24 + 7 unequal charges on the sphere S⁴ with the Yukawa repulsion exp(−2r)/r

31 classical particles lie on the unit sphere in ℝ⁵: 24 of kind A with charge q = 1 and 7 of kind B with charge q = 3. A pair at chord distance r has the energy qq′ times exp(−2r)/r. Enclose the lowest total energy E₀.

Bounds are rounded outwards (lower ones down, upper ones up). Unless stated otherwise, gaps come from the printed bounds, and shares of the gap are rounded so that they add up.

Write exp(−2r)/r as f(t), with t = x·y = 1 − r²/2. The zonal polynomials of S⁴ are P₁ = t, P₂ = (5t² − 1)/4, P₃ = (7t³ − 3t)/4, P₄ = (21t⁴ − 14t² + 1)/8, … By the addition theorem, Σ_ij z_i z_j P_k(t_ij) ≥ 0 for any weights z.

First take z = q. Then any h = Σ c_k P_k ≤ f with c₁, c₂, … ≥ 0 gives E₀ ≥ [2025c₀ − 87h(1)]/2, as Σq = 45 and Σq² = 87. That is the Delsarte–Yudin problem for M = 675/29 ≈ 23.276 equal particles. If their low multipoles vanished, a particle's partners would have Σ t^j = M⟨t^j⟩ − 1, with the uniform average ⟨t^j⟩, that is −1, 3.6552, −1, 0.9951, −1, … The best h of degree m touches f at the nodes t of their Gauss or Radau rule, with weights w, and proves 43.5 Σ w f. The table uses the unrounded t and w.
m | t (w) | f(t) | lower bound
1 | −0.045 (22.28) | 0.03840 | 37.2
2 | −1 (3.36), 0.125 (18.92) | 0.009158, 0.05361 | 45.45
3 | −0.525 (9.21), 0.293 (13.07) | 0.01743, 0.07797 | 51.30
4 | −1 (0.46), −0.457 (9.56), 0.312 (12.26) | 0.009158, 0.01927, 0.08172 | 51.76

A single h touches f at the same t for all pairs, whatever their charges. Instead give pairs of the kinds a and b their own h_ab = c_ab + Σ G_k[a, b] P_k ≤ f. If the matrices G_k are positive semidefinite, each multipole term T_k = ½ Σ_ij q_i q_j G_k[a_i, a_j] P_k(t_ij) is nonnegative, and E is a constant plus Σ_pairs qq′(f − h_ab) + Σ T_k. A certificate of degree 4, checked in interval arithmetic, is
h_AA = 0.072867 + 0.15372 P₁ + 0.15877 P₂ + 0.11359 P₃ + 0.04483 P₄
h_AB = 0.068555 + 0.13194 P₁ + 0.12047 P₂ + 0.068 P₃ + 0.01802 P₄
h_BB = 0.06351 + 0.11325 P₁ + 0.09141 P₂ + 0.04071 P₃ + 0.00725 P₄
The G_k pass an exact positivity test, with determinants 6.3×10⁻⁷, 1.4×10⁻⁷, 2.5×10⁻⁷, 3.0×10⁻⁷. The constant is qq′c_ab for each pair, less ½q² Σ_k G_k[a, a] for each particle:
E₀ ≥ 276 × 0.072867 + 504 × 0.068555 + 189 × 0.06351 − 12 × 0.47091 − 31.5 × 0.25262 = 53.057952.

Semidefinite programs give the best certificates. The middle columns are the dual optimum's nearest shell with at least 0.05 partners, as t (partners), and are uncertified.
degree | A around A | A around B | B around B | lower bound | seconds
1 | −0.004 (23) | −0.048 (24) | −0.094 (6) | 37.3 | 0.08
2 | 0.191 (19.93) | 0.118 (19.47) | 0.04 (5.61) | 45.69 | 0.1
4 | 0.481 (9.25) | 0.292 (14.84) | 0.122 (3.85) | 53.059 | 0.2
5 | 0.477 (10.42) | 0.321 (10.66) | 0.143 (5.37) | 53.319 | 0.2
6 | 0.475 (10.82) | 0.322 (9.89) | 0.155 (5.61) | 53.336 | 0.2
10 | 0.475 (10.82) | 0.322 (9.89) | 0.155 (5.61) | 53.336 | 0.3
18 | 0.475 (10.82) | 0.322 (9.89) | 0.155 (5.61) | 53.336 | 0.9

The best of 800 numerical descents has its nearest pairs in these ranges (up to four in a row).
pairs | t (partners) | energy of all such pairs
A around A | 0.56 to 0.43 (9.33), 0.34 (0.33), 0.21 (0.33), 0.15 to 0.13 (1.5) | 20.357
A around B | 0.38 to 0.28 (9.29), 0.22 (0.57), −0.31 to −0.41 (7), −0.5 to −0.58 (5.71) | 22.915
B around B | 0.2 to 0.17 (5.14), −0.6 (0.86) | 10.395
So 53.336 ≤ E₀ ≤ 53.667. Relative to the correlation energy (the 34.18 saved over random positions), the gap is 5.6% with a single h of degree 4, and with matrices 48% at degree 1, 23% at 2, 1.8% at 4, 1.0% at 5, 0.97% at 6, 0.97% at 10 and 0.97% at 18.

From unrounded values, the last gap comes from f − h on AA pairs (24%), T₄ (17%), f − h on AB pairs (17%), T₃ (13%) and other terms, each no larger (29% in all). In the degree-18 certificate, the top eigenvectors of G₁, G₂, …, times the charges, weight a B 2.51, 2.15, 1.61, 0.83, −0.22, −2.24 times as much as an A, against the charge ratio 3.